Quantum bond vibrations in a C₂₂H₁₄⁺ skeleton with five six-membered rings

In a Su–Schrieffer–Heeger model without Coulomb terms, 21 π electrons in all, each of spin ½, move on 22 carbon atoms, bonded along 1–2–3–4–5–6–7–8–9–10–5, 1–22–21–20–3, 6–19–20, 7–14–15–16–17–18–13–14, 8–11–12–13. The one-electron matrix h has −t on each of the 26 bonds, and each t is the coordinate of its own untruncated oscillator, with the potential (t − 1)²/κ and the quantum ω. In units of an unstrained bond's hopping, κ = 0.4 and ω = 0.1. Enclose the ground energy E, counted from the free oscillators' zero-point energy.

Bounds are rounded outwards (lower ones down, upper ones up), and both terms of a bond's energy are rounded so as to lower it. The tables' gaps come from the printed numbers.

At t = 1, det(x + h) = x²² − 26x²⁰ + 287x¹⁸ − 1770x¹⁶ + 6756x¹⁴ − 16697x¹² + 27125x¹⁰ − 28746x⁸ + 19254x⁶ − 7630x⁴ + 1568x² − 121. The occupied Hückel levels are −2.533, −2.274, −1.965, −1.641, −1.465, −1.333, −1.198, −1.085, −0.845, −0.660, −0.419, the last singly, which before rounding give −30.415. A Lewis structure that doubles 1–22, 2–3, 4–5, 6–19, 7–8, 9–10, 11–12, 13–18, 14–15, 16–17, at t = 1.4, gives E ≤ −10·2.4 = −24.

At any geometry the electrons' energy is at least −tr|X| − μ, with X = h − μ, and tr|X| ≤ tr(A + XA⁻¹X)/2 for every matrix A > 0. That is quadratic in the t's, so H lies above a set of softened harmonic oscillators. For μ = 0 and a diagonal A, each atom adds −A/2. A bond gains −ct², with c the mean of 1/A on its two atoms, and its ground energy is −c/(1 − κc) + (ω/2)(√(1 − κc) − 1).
A = 1.9, as in McClelland's bound, gives E ≥ −22·0.95 − 26(0.6667 + 0.0056) = −38.3798. Better, take A = 1.8 on the 14 atoms with two bonds and 2.2 on the eight atoms with three bonds:
eight bonds of type 2–2: c = 5/9, 1 − κc = 7/9, energy −0.7143 − 0.006
twelve bonds of type 2–3: c = 50/99, 1 − κc = 79/99, energy −0.633 − 0.0054
six bonds of type 3–3: c = 5/11, 1 − κc = 9/11, energy −0.5556 − 0.0048
So E ≥ −(14·1.8 + 8·2.2)/2 − 8·0.7203 − 12·0.6384 − 6·0.5604 = −38.1856.

From above, relaxing the bonds to t = 1 + κp, with p the bond order, moves the levels to −3.09, −2.80, −2.43, −2.04, −1.81, −1.66, −1.49, −1.32, −1.06, −0.86, −0.54, at an elastic cost of 3.623. From the unrounded levels, that determinant gives E ≤ −34.034, and mixing in states with one phonon and one electron–hole pair gives E ≤ −34.093 (50 ms). The tables give upper minus lower bound relative to the upper bound's gain over Hückel, here 3.678. The choice A = |X|, with μ at the Fermi level, makes the inequality exact at one geometry, but here μ lies on the half-filled level, so |X| is singular. The first two rows are worked above, and the last bound is a separate certificate with a full matrix A.
A | E ≥ | gap
a number | −38.3798 | 117%
by number of bonds | −38.1856 | 111%
optimized (30 ms) | −34.408 | 8.6%

The optimized A leaves frequencies of 0.64 to 0.89 times ω. Against the determinant it loses 0.374, 26% of that in the potential's minimum and 74% in zero-point energy, while the phonon admixture gains 0.059. Uncertified:
bonds | relaxed t | mean t in the lower bound
1–2, 21–22 | 1.27 | 1.28
1–22, 16–17 | 1.25 | 1.24
2–3, 19–20 | 1.22 | 1.22
3–4 | 1.22 | 1.23
3–20, 5–6 | 1.20 | 1.20
4–5, 6–19 | 1.24 | 1.24
5–10 | 1.21 | 1.20
6–7 | 1.20 | 1.19
7–8 | 1.21 | 1.21
7–14 | 1.19 | 1.19
8–9, 13–14 | 1.22 | 1.21
8–11 | 1.20 | 1.21
9–10 | 1.29 | 1.29
11–12 | 1.31 | 1.30
12–13 | 1.19 | 1.20
13–18, 14–15 | 1.23 | 1.23
15–16, 17–18 | 1.28 | 1.28
20–21 | 1.23 | 1.22

one change | range of relaxed t | E ≥, optimized A | E ≤ | gap
ω = 0.03 | as above | −34.195 | −34.053 | 3.9%
ω = 0.3 | as above | −34.903 | −34.191 | 19%
ω = 0.5 | as above | −35.339 | −34.271 | 28%
ω = 1 | as above | −36.323 | −34.428 | 47%
κ = 0.1 | 1.05 to 1.08 | −31.454 | −31.336 | 13%
κ = 0.2 | 1.10 to 1.15 | −32.447 | −32.256 | 10%
κ = 0.3 | 1.15 to 1.23 | −33.430 | −33.175 | 9.2%
κ = 1.2 | 1.53 to 1.98 | −42.167 | −41.425 | 6.7%
κ = 1.5 | 1.63 to 2.24 | −45.079 | −44.174 | 6.6%